A bulk donor with Weyl spin–orbit coupling, in a Zeeman field

In effective atomic units, H = ½p² + 1.5σ·p − σ_z − 1/r, with Pauli matrices σ. Enclose E, the second level with J_z = L_z + σ_z/2 = 1/2, in the 3D continuum.

Bounds are rounded outwards (lower ones down, upper ones up), and each ε up to which W ≥ 0 is proved is rounded down. Gaps and percentages come from the printed numbers.

Without the attraction, H₀ has the lowest band ½p² − √((1.5p_x)² + (1.5p_y)² + (1.5p_z − 1)²). At its minimum the spin lies along the field, and the energy is E₀ = −1.5²/2 − 1 = −2.125.

Giving 0.125p² to the attraction puts its second level in this sector, n = 2, at −0.125/0.25. Then the band of H₀ − 0.125p² starts at −1.5²/1.5 − 1 = −2.5. Together, E ≥ −3.0000.

To prove E ≥ ε, show that H − ε has at most one negative eigenvalue. For a share t of the kinetic energy, write H − ε = [t(p² + λ²)/2 − 1/r] + W. The bracket is diagonal in the Sturmians, which are Coulomb functions with the common exponent λ and ⟨1/r⟩ = 1, here times i^ℓ. Its entries are tλn − 1, with n = radial nodes + ℓ + 1, so only the first few are negative. If W ≥ 0, then W ≥ WP(PWP)⁻¹PW for any projector P (Aronszajn), and with P on a few Sturmians that leaves a finite matrix.

Now P takes all Sturmians with n ≤ N. The upper bound is Rayleigh–Ritz's in the same shells, with its own λ, and both are checked in interval arithmetic.
N | functions | λ | t | lower | upper | gap/binding | seconds, given λ
2 | 4 | 2.1 | 0.19 | −2.81 | −1.1 | 6.8 | 0.009
3 | 9 | 2.1 | 0.15 | −2.66 | −1.87 | 3.1 | 0.01
5 | 25 | 2.1 | 0.099 | −2.48 | −2.26 | 0.87 | 0.01
7 | 49 | 1.5 | 0.117 | −2.407 | −2.350 | 0.23 | 0.02
10 | 100 | 1.5 | 0.107 | −2.3818 | −2.3744 | 0.029 | 0.03
14 | 196 | 1.5 | 0.106 | −2.37779 | −2.37742 | 0.0015 | 0.08
20 | 400 | 1.5 | 0.105 | −2.3775951 | −2.3775919 | 1.3e-5 | 0.3
25 | 625 | 1.5 | 0.105 | −2.377593443 | −2.377593392 | 2.0e-7 | 0.9
The binding energy obeys 0.252593392 ≤ E₀ − E ≤ 0.252593443, and relative gaps use its lower end. The earlier lower bound falls short of the best upper one by 246% (shared kinetic energy).

Keeping only the lowest angular momenta, at N = 14 and the same λ, with t searched afresh:
max ℓ | its weight in ψ at N = 25 (uncertified) | lower | upper
0 | 0.0501 | −3.09 | −1.1
1 | 0.0772 | −2.72 | −2.03
2 | 0.2326 | −2.55 | −2.22
3 | 0.2841 | −2.50 | −2.279
4 | 0.1948 | −2.449 | −2.324

At N = 14 and λ = 1.5, a small t leaves more Sturmians with tλn < 1, and a large t makes W ≥ 0 fail sooner:
t | 1/(tλ) | W ≥ 0 is proved up to ε = | lower
0.01 | 66.7 | −2.1477 | none found
0.03 | 22.2 | −2.1936 | none found
0.06 | 11.1 | −2.2644 | −2.3798
0.106 | 6.29 | −2.3777 | −2.37779
0.21 | 3.17 | −2.6604 | −2.661

The best Ritz function's moments (uncertified) are ⟨1/r⟩ ≈ 0.477, ⟨r⟩ ≈ 2.90, ⟨σ·p⟩ ≈ −1.64 and ⟨σ_z⟩ ≈ 0.906.

Other levels, bounded the same way:
sector | level | lower | upper | level − E ≥ | ≤
J_z = −1/2 | 1 | −2.47550 | −2.47549 | −0.09791 | −0.09789
J_z = 3/2 | 1 | −2.40733 | −2.40732 | −0.02974 | −0.02972
J_z = −3/2 | 1 | −2.27473 | −2.27469 | 0.10286 | 0.10291
J_z = 1/2 | 1 | −2.97488 | −2.97487 | −0.59729 | −0.59727

Varying a factor on the coupling:
factor | E₀ | binding at least | at most
0.3 | −1.10125 | 0.13865 | 0.13866
0.7 | −1.55125 | 0.19328 | 0.19329
1 | −2.125 | 0.25259 | 0.25260
1.4 | −3.205 | 0.34542 | 0.34545